Temple and Schur bounds for V₄ as a cubane

All 4 sites are V⁴⁺ (s = 1/2). H = Σ J Sᵢ·Sⱼ over 6 bonds (model values, cm⁻¹):
J = 250 on 1–2
J = 200 on 1–3, 1–4, 2–3
J = 180 on 3–4
J = 150 on 2–4
Bound E(S), the lowest energy of total spin S, and find the ground state's spin.

Bounds are rounded outwards (lower ones down, upper ones up), and the squared elements w and the terms of Schur's sum are rounded up. Errors and differences come from the printed numbers.

With S(…) summing spins, H is H₀ = 250 S₁·S₂ + 200 S(1,2)·S₃ + 180 S(1,2,3)·S₄ plus V = 20 S₁·S₄ − 30 S₂·S₄. If S(1,2) and S(1,2,3) have spins a and b, H₀ has Kambe's levels ε = 25 a(a+1) + 10 b(b+1) + 90 S(S+1) − 330. Piece by piece,
  20 S₁·S₄ ≥ −20×(1/2)×(1/2 + 1) = −15
  −30 S₂·S₄ ≥ −30×(1/2)×(1/2) = −7.5
So V ≥ −15 − 7.5 = −22.5.

By Weyl, a sector's nth level is at least its nth ε − 22.5; ρ is this bound for n = 2. Its first Kambe state has ⟨H⟩ = η ≥ E, where each bond of V adds J × projection factors × the dot product of the groups it joins. V's squared elements w to other states follow from 6j symbols, and only nonzero ones are listed. Temple gives E ≥ η − Σw/(ρ − η) if η < ρ. The Schur complement gives E ≥ L if L < ρ and Σ w/(ε − 22.5 − L) ≤ η − L.

S = 1, 3 multiplets: (a, b) = (0, 1/2) at ε = −142.5, (1, 1/2) at −92.5, (1, 3/2) at −62.5.
  η = −142.5 + 0 + 0 = −142.5, and ρ = −115.
  To (1, 1/2) at −92.5: w = (20 + 30)²×1/48 < 52.084
  To (1, 3/2) at −62.5: w = (20 + 30)²×1/6 < 416.67
  Temple: E ≥ −142.5 − 468.754/27.5 ≥ −159.55.
  Schur: L = −150.35 works, as 52.084/35.35 + 416.67/65.35 ≤ 1.4734 + 6.376 = 7.8494 ≤ 7.85.

S = 0, 2 multiplets: (a, b) = (0, 1/2) at ε = −322.5, (1, 1/2) at −272.5.
  η = −322.5 + 0 + 0 = −322.5, and ρ = −295.
  To (1, 1/2) at −272.5: w = (20 + 30)²×3/16 = 468.75
  Temple: E ≥ −322.5 − 468.75/27.5 ≥ −339.55.
  Schur: L = −334.4 works, as 468.75/39.4 ≤ 11.898 ≤ 11.9.

Diagonalization certifies −147.979 ≤ E(1) ≤ −147.978. Errors from that upper end, relative to η − E ≈ −142.5 + 147.978 = 5.478, with Schur and Ritz keeping the lowest Kambe states exactly:
  Weyl: ≥ −165 (311%)
  Temple: ≥ −159.55 (211%)
  1 state: ≥ −150.35 (43%), ≤ −142.5 (100%)
  2 states: ≥ −149.70 (31%), ≤ −143.55 (81%)
Second-order perturbation theory, −142.5 − 52.084/50 − 416.67/80 ≈ −148.75, is too low by 14% of η − E.

For other spins Weyl gives E(2) ≥ 275 from (1, 3/2). So S = 0 is lowest, by between −147.979 + 322.5 = 174.521 and −147.978 + 334.4 = 186.422 cm⁻¹.